A one-dimensional mixture of three Bose gases with contact repulsion

Spinless particles fill an infinite line, with ħ = 1, total density 1 and pair potentials λc δ(x − x′). We bound the ground-state energy per particle, E, at λ = 0.05, 0.1, 1 and 2.

Species | Density | Mass | c with A | c with B | c with C
A (boson) | 0.2 | 1 | 3 | 2 | 0
B (boson) | 0.2 | 1 | 2 | 8 | 1
C (boson) | 0.6 | 1.25 | 0 | 1 | 4

Bounds on E and e(γ) are rounded outwards (lower ones down, upper ones up). Gaps come from the printed numbers.

A Lieb–Liniger gas of density n, inverse mass μ and coupling g has the energy density μn³e(γ)/2, with γ = g/(μn). Here e rises from γ at weak coupling to π²/3, and is enclosed from its integral equation, at the unrounded γ. The lowest state of any symmetry is bosonic, so this is a lower bound for any set of species that share μ and g. Split H into such pieces, where the μ's of those that hold a species add to at most its 1/mass, and the g's of those that hold a pair to at most its λc. The pieces' energies add to a lower bound.

λ | Piece | n | μ | g | γ | e(γ) ≥ | Energy
0.05 | AB | 0.4 | 0.4 | 0.1 | 0.625 | 0.44027 | 0.005635
0.05 | BC | 0.8 | 0.21 | 0.05 | 0.298 | 0.23441 | 0.012602
0.05 | A | 0.2 | 0.6 | 0.05 | 0.417 | 0.31366 | 0.000753
0.05 | B | 0.2 | 0.39 | 0.25 | 3.21 | 1.4045 | 0.002191
0.05 | C | 0.6 | 0.59 | 0.15 | 0.424 | 0.31819 | 0.020275
So E ≥ 0.04145.
0.1 | AB | 0.4 | 0.44 | 0.2 | 1.14 | 0.7041 | 0.00991
0.1 | BC | 0.8 | 0.21 | 0.1 | 0.595 | 0.4230 | 0.02274
0.1 | A | 0.2 | 0.56 | 0.1 | 0.893 | 0.5855 | 0.00131
0.1 | B | 0.2 | 0.35 | 0.5 | 7.14 | 2.058 | 0.00288
0.1 | C | 0.6 | 0.59 | 0.3 | 0.847 | 0.5621 | 0.03582
So E ≥ 0.0726.
1 | AB | 0.4 | 0.71 | 2 | 7.04 | 2.047 | 0.0465
1 | BC | 0.8 | 0.29 | 1 | 4.31 | 1.646 | 0.1222
1 | A | 0.2 | 0.29 | 1 | 17.2 | 2.649 | 0.0031
1 | C | 0.6 | 0.51 | 3 | 9.80 | 2.296 | 0.1265
So E ≥ 0.298. Unused coupling: BB 5.
2 | AB | 0.4 | 0.63 | 4 | 15.9 | 2.604 | 0.0525
2 | BC | 0.8 | 0.369 | 2 | 6.78 | 2.016 | 0.1904
2 | A | 0.2 | 0.37 | 2 | 27.0 | 2.854 | 0.0042
2 | B | 0.2 | 0.001 | 10 | 50000 | 3.288 | 0.00001
2 | C | 0.6 | 0.431 | 6 | 23.2 | 2.792 | 0.1300
So E ≥ 0.377.

From above, a group of species shares one Lieb–Liniger wavefunction, with μ averaged over its particles and g over its pairs. Groups that overlap are independent, and add the mean field λc n n′ for each two of their species.

λ | Group | n | μ | g | γ | e(γ) ≤ | Energy
0.05 | A | 0.2 | 1 | 0.15 | 0.750 | 0.5103 | 0.002041
0.05 | B | 0.2 | 1 | 0.4 | 2.00 | 1.051 | 0.004204
0.05 | C | 0.6 | 0.8 | 0.2 | 0.417 | 0.3137 | 0.027104
Mean field adds 0.010000, so E ≤ 0.04335.
0.1 | A | 0.2 | 1 | 0.3 | 1.50 | 0.8624 | 0.00345
0.1 | B | 0.2 | 1 | 0.8 | 4.00 | 1.585 | 0.00634
0.1 | C | 0.6 | 0.8 | 0.4 | 0.833 | 0.5548 | 0.04793
Mean field adds 0.02000, so E ≤ 0.0778.
1 | AB | 0.4 | 1 | 3.75 | 9.38 | 2.265 | 0.0725
1 | C | 0.6 | 0.8 | 4 | 8.33 | 2.178 | 0.1882
Mean field adds 0.1200, so E ≤ 0.381.
2 | AB | 0.4 | 1 | 7.5 | 18.8 | 2.693 | 0.0862
2 | C | 0.6 | 0.8 | 8 | 16.7 | 2.631 | 0.2273
Mean field adds 0.2400, so E ≤ 0.554.

Method | λ = 0.05 | λ = 0.1 | λ = 1 | λ = 2
E ≥, pieces of one species (0.03 s per λ) | 0.03334 | 0.0577 | 0.210 | 0.251
E ≥, pieces of up to two species (0.04 s) | 0.04145 | 0.0726 | 0.298 | 0.377
E ≥, pieces of up to three species (0.05 s) | 0.04145 | 0.0726 | 0.298 | 0.377
E ≤, all independent | 0.04335 | 0.0778 | 0.411 | 0.652
E ≤, one group | 0.04878 | 0.0913 | 0.546 | 0.792
E ≤, all apart | 0.08857 | 0.1606 | 0.763 | 0.999
E ≤, best grouping | 0.04335 | 0.0778 | 0.381 | 0.554
best gap/upper bound | 4.4% | 6.7% | 22% | 32%